Kerr modes with pair hopping on a square with a triangular roof

The a are boson annihilation operators, with no limit on the numbers n = a†a. Enclose the lowest eigenvalue E₀ of
  (a) H = −8a₁†a₁ − 8a₂†a₂ − 8a₃†a₃ − 8a₄†a₄ − 4a₅†a₅ + 4a₁†²a₁² + 4a₂†²a₂² + 6a₃†²a₃² + 6a₄†²a₄² + 5a₅†²a₅² − (12a₁² + 12a₂² + 2a₃² + 2a₄² + 12a₅² + a₂†²a₁² + a₄†²a₁² + a₅†²a₁² + a₃†²a₂² + a₅†²a₂² + a₄†²a₃² + h.c.)
  (b) H = 2a₁†a₁ + 2a₂†a₂ − 4a₃†a₃ − 4a₄†a₄ + 2a₅†a₅ + 7a₁†²a₁² + 7a₂†²a₂² + 7a₃†²a₃² + 7a₄†²a₄² + 9a₅†²a₅² − (8a₁² + 8a₂² + 6a₃² + 6a₄² + 6a₅² + a₂†²a₁² + a₄†²a₁² + 2a₅†²a₁² + a₃†²a₂² + 2a₅†²a₂² + a₄†²a₃² + h.c.)
  (c) H = 2a₃†a₃ + 2a₄†a₄ − 8a₅†a₅ + 7a₁†²a₁² + 7a₂†²a₂² + 8a₃†²a₃² + 8a₄†²a₄² + 7a₅†²a₅² − (12a₁² + 12a₂² + 12a₃² + 12a₄² + 8a₅² + 2a₂†²a₁² + a₄†²a₁² + 2a₅†²a₁² + a₃†²a₂² + 2a₅†²a₂² + a₄†²a₃² + h.c.)

(a) With |A|² = A†A, put each term that changes the n's into a square:
  |a₁² − a₂²|² = a₁†²a₁² + a₂†²a₂² − (a₂†²a₁² + h.c.)
  (1/3)|a₁² − 3a₄²|² = (1/3)a₁†²a₁² + 3a₄†²a₄² − (a₄†²a₁² + h.c.)
  (1/12)|3a₁² − 4a₅²|² = (3/4)a₁†²a₁² + (4/3)a₅†²a₅² − (a₅†²a₁² + h.c.)
  (1/3)|a₂² − 3a₃²|² = (1/3)a₂†²a₂² + 3a₃†²a₃² − (a₃†²a₂² + h.c.)
  (1/12)|3a₂² − 4a₅²|² = (3/4)a₂†²a₂² + (4/3)a₅†²a₅² − (a₅†²a₂² + h.c.)
  |a₃² − a₄²|² = a₃†²a₃² + a₄†²a₄² − (a₄†²a₃² + h.c.)
  (3/2)|−8 + a₁²|² = 96 + (3/2)a₁†²a₁² − (12a₁² + h.c.)
  (3/2)|−8 + a₂²|² = 96 + (3/2)a₂†²a₂² − (12a₂² + h.c.)
  (2/3)|−3 + a₃²|² = 6 + (2/3)a₃†²a₃² − (2a₃² + h.c.)
  (2/3)|−3 + a₄²|² = 6 + (2/3)a₄†²a₄² − (2a₄² + h.c.)
  2|−6 + a₅²|² = 72 + 2a₅†²a₅² − (12a₅² + h.c.)
Since a†²a² = n(n − 1), what is left is −276 and a function of each whole number n:
  (5/12)n₁(n₁ − 1) − 8n₁ ≥ −85/2, at n₁ = 10
  (5/12)n₂(n₂ − 1) − 8n₂ ≥ −85/2, at n₂ = 10
  (4/3)n₃(n₃ − 1) − 8n₃ ≥ −16, at n₃ = 3
  (4/3)n₄(n₄ − 1) − 8n₄ ≥ −16, at n₄ = 3
  (1/3)n₅(n₅ − 1) − 4n₅ ≥ −14, at n₅ = 6
The squares are nonnegative, so adding all this gives E₀ ≥ −407.

For an upper bound, take coherent states with α = (2.8, 2.8, 1.6, 1.6, 2.4), which replace each a and a† by its α. Then ⟨H⟩ = −8·7.84 − 8·7.84 − 8·2.56 − 8·2.56 − 4·5.76 + 4·61.4656 + 4·61.4656 + 6·6.5536 + 6·6.5536 + 5·33.1776 − 24·7.84 − 24·7.84 − 4·2.56 − 4·2.56 − 24·5.76 − 2·61.4656 − 2·20.0704 − 2·45.1584 − 2·20.0704 − 2·45.1584 − 2·6.5536 = −385.1776.

Hence −407 ≤ E₀ ≤ −385.1776, a gap of 5.7% of the trial energy's depth below the vacuum (at 0).

(b) Take
  |a₁² − a₂²|² = a₁†²a₁² + a₂†²a₂² − (a₂†²a₁² + h.c.)
  (1/20)|4a₁² − 5a₄²|² = (4/5)a₁†²a₁² + (5/4)a₄†²a₄² − (a₄†²a₁² + h.c.)
  (1/10)|4a₁² − 5a₅²|² = (8/5)a₁†²a₁² + (5/2)a₅†²a₅² − (2a₅†²a₁² + h.c.)
  (1/20)|4a₂² − 5a₃²|² = (4/5)a₂†²a₂² + (5/4)a₃†²a₃² − (a₃†²a₂² + h.c.)
  (1/10)|4a₂² − 5a₅²|² = (8/5)a₂†²a₂² + (5/2)a₅†²a₅² − (2a₅†²a₂² + h.c.)
  |a₃² − a₄²|² = a₃†²a₃² + a₄†²a₄² − (a₄†²a₃² + h.c.)
  (2/9)|−9 + 4a₁²|² = 18 + (32/9)a₁†²a₁² − (8a₁² + h.c.)
  (2/9)|−9 + 4a₂²|² = 18 + (32/9)a₂†²a₂² − (8a₂² + h.c.)
  (2/5)|−5 + 3a₃²|² = 10 + (18/5)a₃†²a₃² − (6a₃² + h.c.)
  (2/5)|−5 + 3a₄²|² = 10 + (18/5)a₄†²a₄² − (6a₄² + h.c.)
  |−3 + 2a₅²|² = 9 + 4a₅†²a₅² − (6a₅² + h.c.)
What is left is −65 and
  (2/45)n₁(n₁ − 1) + 2n₁ ≥ 0, at n₁ = 0
  (2/45)n₂(n₂ − 1) + 2n₂ ≥ 0, at n₂ = 0
  (23/20)n₃(n₃ − 1) − 4n₃ ≥ −57/10, at n₃ = 2
  (23/20)n₄(n₄ − 1) − 4n₄ ≥ −57/10, at n₄ = 2
  2n₅ ≥ 0, at n₅ = 0
So E₀ ≥ −382/5 = −76.4.

For an upper bound, take coherent states with α = (1.4, 1.4, 1.2, 1.2, 1.2). Then ⟨H⟩ = 2·1.96 + 2·1.96 − 4·1.44 − 4·1.44 + 2·1.44 + 7·3.8416 + 7·3.8416 + 7·2.0736 + 7·2.0736 + 9·2.0736 − 16·1.96 − 16·1.96 − 12·1.44 − 12·1.44 − 12·1.44 − 2·3.8416 − 2·2.8224 − 4·2.8224 − 2·2.8224 − 4·2.8224 − 2·2.0736 = −59.584.

Hence −76.4 ≤ E₀ ≤ −59.584, a gap of 28% of the trial energy's depth below the vacuum (at 0).

(c) Take
  2|a₁² − a₂²|² = 2a₁†²a₁² + 2a₂†²a₂² − (2a₂†²a₁² + h.c.)
  (1/6)|2a₁² − 3a₄²|² = (2/3)a₁†²a₁² + (3/2)a₄†²a₄² − (a₄†²a₁² + h.c.)
  (1/10)|4a₁² − 5a₅²|² = (8/5)a₁†²a₁² + (5/2)a₅†²a₅² − (2a₅†²a₁² + h.c.)
  (1/6)|2a₂² − 3a₃²|² = (2/3)a₂†²a₂² + (3/2)a₃†²a₃² − (a₃†²a₂² + h.c.)
  (1/10)|4a₂² − 5a₅²|² = (8/5)a₂†²a₂² + (5/2)a₅†²a₅² − (2a₅†²a₂² + h.c.)
  |a₃² − a₄²|² = a₃†²a₃² + a₄†²a₄² − (a₄†²a₃² + h.c.)
  (2/3)|−9 + 2a₁²|² = 54 + (8/3)a₁†²a₁² − (12a₁² + h.c.)
  (2/3)|−9 + 2a₂²|² = 54 + (8/3)a₂†²a₂² − (12a₂² + h.c.)
  (1/3)|−9 + 4a₃²|² = 27 + (16/3)a₃†²a₃² − (12a₃² + h.c.)
  (1/3)|−9 + 4a₄²|² = 27 + (16/3)a₄†²a₄² − (12a₄² + h.c.)
  (4/3)|−6 + a₅²|² = 48 + (4/3)a₅†²a₅² − (8a₅² + h.c.)
What is left is −210 and
  (1/15)n₁(n₁ − 1) ≥ 0, at n₁ = 0
  (1/15)n₂(n₂ − 1) ≥ 0, at n₂ = 0
  (1/6)n₃(n₃ − 1) + 2n₃ ≥ 0, at n₃ = 0
  (1/6)n₄(n₄ − 1) + 2n₄ ≥ 0, at n₄ = 0
  (2/3)n₅(n₅ − 1) − 8n₅ ≥ −28, at n₅ = 6
So E₀ ≥ −238.

For an upper bound, take coherent states with α = (2, 2, 1.5, 1.5, 2). Then ⟨H⟩ = 2·2.25 + 2·2.25 − 8·4 + 7·16 + 7·16 + 8·5.0625 + 8·5.0625 + 7·16 − 24·4 − 24·4 − 24·2.25 − 24·2.25 − 16·4 − 4·16 − 2·9 − 4·16 − 2·9 − 4·16 − 2·5.0625 = −208.125.

Hence −238 ≤ E₀ ≤ −208.125, a gap of 14% of the trial energy's depth below the vacuum (at 0).